Levels of the one-dimensional well x²/(1 + x²)³, from integrals of the potential

On the whole line, H = −d²/dx² − g v(x), with v = x²/(1 + x²)³. Write its levels as −κ², with κ₁ > κ₂ > …. Bound κ₁ for g = 0.8, 2.5, 5.6, 10, 20 and 50, using only integrals of v and its derivatives. Relative errors are in brackets.

Bounds are rounded outwards (lower ones down, upper ones up). Percentages come from the printed numbers.

The Faddeev–Zakharov trace identities say that Σκ = I₁ + m₀, Σκ³ = I₃ − 3m₂, Σκ⁵ = I₅ + 5m₄ and Σκ⁷ = I₇ − 7m₆. The I are the Korteweg–de Vries integrals below, and mₙ = −∫₀^∞ kⁿ ln|t(k)| dk/π, where t is the transmission amplitude. Since |t| ≤ 1, the mₙ are moments of a positive measure, and dropping them gives bounds that alternate in direction.

Here v′ = −2x(2x² − 1)/(1 + x²)⁴ and v″ = 2(1 − 13x² + 10x⁴)/(1 + x²)⁵. Over the whole line, and enclosed in interval arithmetic,
∫v = π/8 ≈ 0.3926991
∫v² = 3π/256 ≈ 0.03681554
∫v³ = 45π/32768 ≈ 0.004314321
∫v⁴ = 91π/524288 ≈ 0.000545282233
∫v′² = 17π/512 ≈ 0.1043107
∫vv′² = 165π/65536 ≈ 0.007909588
∫v″² = 153π/256 ≈ 1.8775925

I₁ = (1/4)∫gv ≈ 0.09817477g
I₃ = (3/16)∫g²v² ≈ 0.006902914g²
I₅ = (5/32)∫(g³v³ − g²v′²/2) ≈ 0.0006741127g³ − 0.008149273g²
I₇ = (35/256)∫(g⁴v⁴ − 2g³vv′² + g²v″²/5) ≈ 0.00007455031g⁴ − 0.002162778g³ + 0.05134042g²

For g ≤ 5.6 there is exactly one level: I₁ > 0 requires one, a wall at x = 0 removes at most one, and a validated node count finds none on either side of it. So κ₁ lies above I₁ and I₅^(1/5) (if I₅ > 0), and below I₃^(1/3) and I₇^(1/7). Cauchy–Schwarz does better: m₂² ≤ m₀m₄ raises the lower bound, and m₄² ≤ m₂m₆ lowers the upper one. Errors are measured from the middle of the node count's interval.
- g = 0.8: the four integrals are about 0.0785398, 0.00441786, −0.00487039 and 0.0317811. So κ₁ is above 0.078 (39%), and below 0.165 (28%) and 0.611 (375%). Cauchy–Schwarz leaves 0.080 (38%) to 0.156 (21%), and node counting gives 0.1287 < κ₁ < 0.1288.
- g = 2.5: the four integrals are about 0.245437, 0.0431432, −0.0403999 and 0.289996. So κ₁ is above 0.245 (23%), and below 0.351 (10%) and 0.838 (163%). Cauchy–Schwarz leaves 0.254 (20%) to 0.335 (5.2%), and node counting gives 0.3183 < κ₁ < 0.3184.
- g = 5.6: the four integrals are about 0.549779, 0.216475, −0.137176 and 1.30353. So κ₁ is above 0.549 (2.1%), and below 0.601 (7.2%) and 1.039 (85%). Cauchy–Schwarz leaves 0.5556 (0.94%) to 0.576 (2.7%), and node counting gives 0.56089 < κ₁ < 0.56090.

With any number of levels, κ₁³ ≤ I₃, κ₁⁷ ≤ I₇ and κ₁² ≥ I₅/I₃. If κ₁³ has to exceed I₃/2, then κ₁⁵ + (I₃ − κ₁³)^(5/3) ≥ I₅ is stronger.
- g = 10: the four integrals are about 0.981748, 0.690291, −0.140815 and 3.71677. So κ₁ is below 0.884 (8.3%) and 1.207 (48%), with no lower bound as I₅ < 0. As I₁ exceeds the best upper bound, there are at least two levels. Node counting gives 0.8161 < κ₁ < 0.8162, and numerically κ ≈ 0.8161 and 0.2984, whose cubes make up 83% of I₃.
- g = 20: the four integrals are about 1.96350, 2.76117, 2.13319 and 15.1620. So κ₁ is below 1.41 (13%) and 1.48 (19%), and above 0.87 (30%). As I₁ exceeds the best upper bound, there are at least two levels. Node counting gives 1.245 < κ₁ < 1.246, and numerically κ ≈ 1.245 and 0.8354, whose cubes make up 91% of I₃.
- g = 50: the four integrals are about 4.90874, 17.2573, 63.8909 and 323.943. So κ₁ is below 2.59 (22%) and 2.29 (7.8%), and above 1.92 (9.6%). As I₁ exceeds twice the best upper bound, there are at least three levels. Node counting gives 2.123 < κ₁ < 2.124, and numerically κ ≈ 2.124, 1.892, 0.7107 and 0.3562, whose cubes make up 97% of I₃.